Lower bounds from smaller clusters, for charges (−1, −1, −1, −1, +3) of masses (3, 2, 2, 2, 1)

Five point charges move in continuous three-dimensional space, with H = Σ pᵢ²/2mᵢ + Σᵢ<ⱼ qᵢqⱼ/rᵢⱼ and ħ = 1. Particles 1 to 5 have charges −1, −1, −1, −1, +3 and masses 3, 2, 2, 2, 1. E is the bottom of the spectrum, at zero total momentum. No exclusion principle is imposed, as if identical particles were bosons or all had different internal states. Labels such as 15 name groups of particles. Bound E by splitting H.

Bounds are rounded outwards (lower ones down, upper ones up). Gaps, and percentages of them, come from the printed numbers.

If H is split into pieces, E is at least the sum of their ground energies. An attraction −g/r with kinetic energy νk²/2, where the momentum k is conjugate to the separation, has the ground energy −g²/(2ν). An isolated pair has ν = 1/mᵢ + 1/mⱼ:
attracting pairs | g | ν | energy alone
15 | 3 | 4/3 | −3.375
25, 35, 45 | 3 | 1.5 | −3

Drop the repulsions (12, 13, 14, 23, 24, 34) and divide each particle's kinetic energy equally among its attractions. Rounded down, the pairs get ν₁₅ = 7/12; ν₂₅ = ν₃₅ = ν₄₅ = 0.75, so E ≥ −½[9/(7/12) + 3 × 9/0.75] ≥ −25.715. Better, particle 5 gives 0.37 to 15, 0.21 to 25, 0.21 to 35 and 0.21 to 45. Then ν₁₅ = 0.7033; ν₂₅ = ν₃₅ = ν₄₅ = 0.71, and E ≥ −½[9/0.7033 + 3 × 9/0.71] ≥ −25.413.

At zero total momentum p₁ can be eliminated, and any combination Σcₙpₙ with cⱼ − cᵢ = 1 (and c₁ = 0) is conjugate to the separation of i and j. A semidefinite program picks
k₁₅ = 0.586p₂ + 0.586p₃ + 0.586p₄ + p₅, ν₁₅ = 0.977
k₂₅ = −0.672p₂ + 0.002p₃ + 0.002p₄ + 0.328p₅, ν₂₅ = 1.098
k₃₅ = 0.002p₂ − 0.672p₃ + 0.002p₄ + 0.328p₅, ν₃₅ = 1.098
k₄₅ = 0.002p₂ + 0.002p₃ − 0.672p₄ + 0.328p₅, ν₄₅ = 1.098
To three decimals, Σνk² is 0.831p₂² + 0.831p₃² + 0.831p₄² + 1.331p₅² + 0.665p₂·p₃ + 0.665p₂·p₄ + 0.664p₂·p₅ + 0.665p₃·p₄ + 0.664p₃·p₅ + 0.664p₄·p₅, and twice the kinetic energy is 0.833p₂² + 0.833p₃² + 0.833p₄² + 1.333p₅² + 0.667p₂·p₃ + 0.667p₂·p₄ + 0.667p₂·p₅ + 0.667p₃·p₄ + 0.667p₃·p₅ + 0.667p₄·p₅. Unrounded, the latter minus the former is positive semidefinite. So E ≥ −½[9/0.977 + 3 × 9/1.098] ≥ −16.902.

A triple can also keep part of a repulsion. Each takes a positive part of the kinetic form, which fixes its three ν (rounded here, with their shares of the isolated values; the rest of each is spent in triples that lack that pair). Its energy is at least inf (hφ)/φ for its Hamiltonian h and any φ > 0 (Barta). Here log φ is a polynomial of 255 terms in compactified distances, and Bernstein expansions verify the infimum. With optimized shares:
125 (and likewise 135, 145): potential −1/r₁₅ − 1.08/r₂₅ + 1/r₁₂, with ν₁₅ = 0.4009 (30%), ν₂₅ = 0.4795 (32%), ν₁₂ = 0.1068 (13%). Its pair 15 alone would have −1.247, and the triple is above −1.3936.
235 (and likewise 245, 345): potential −0.96/r₂₅ − 0.96/r₃₅ + 1/r₂₃, with ν₂₅ = 0.4308 (29%), ν₃₅ = 0.4308 (29%), ν₂₃ = 0.1172 (12%). Its pair 25 alone would have −1.070, and the triple is above −1.1369.
So E ≥ −3 × 1.3936 − 3 × 1.1369 ≥ −7.592.

From above, 300 correlated Gaussians give E ≤ −6.833, in ball arithmetic. Relative to that energy:
pieces | E ≥ | gap | seconds
pairs, equal shares | −25.715 | 276% | –
pairs, tuned shares | −25.413 | 272% | –
pairs, mixed momenta | −16.902 | 147% | 0.03
triples | −7.592 | 11% | 63
Thus −7.592 ≤ E ≤ −6.833, from the row for triples. Triples close 92% of the gap that pairs leave.

The rest is uncertified. The triples' own trial energies add up to −7.560, so up to about 4.2% of their gap comes from bounding them, and the rest from the splitting. With the repulsions dropped, the best triples would give about −16.5. In the Gaussian state the repulsion is 3.33 (12, 13, 14) and 2.69 (23, 24, 34), or 60% of the pairs' gap of 10.069. Each triple's mean in that state exceeds its bound. The last column is the loss, relative to |E|, of the best splitting without that triple and its copies.
triple | mean | excess, over all copies | loss without it
125 (×3) | −1.2648 | 0.3864 | 61%
235 (×3) | −1.0131 | 0.3714 | 55%

The relaxations' optimal ⟨1/r⟩, beside the Gaussian state's:
pairs | coupling | pairs' optimum | triples' optimum | Gaussians
12, 13, 14 | +1 | dropped | 0.96 | 1.11
15 | −3 | 3.07 | 2.0 | 2.05
23, 24, 34 | +1 | dropped | 0.78 | 0.898
25, 35, 45 | −3 | 2.73 | 1.6 | 1.50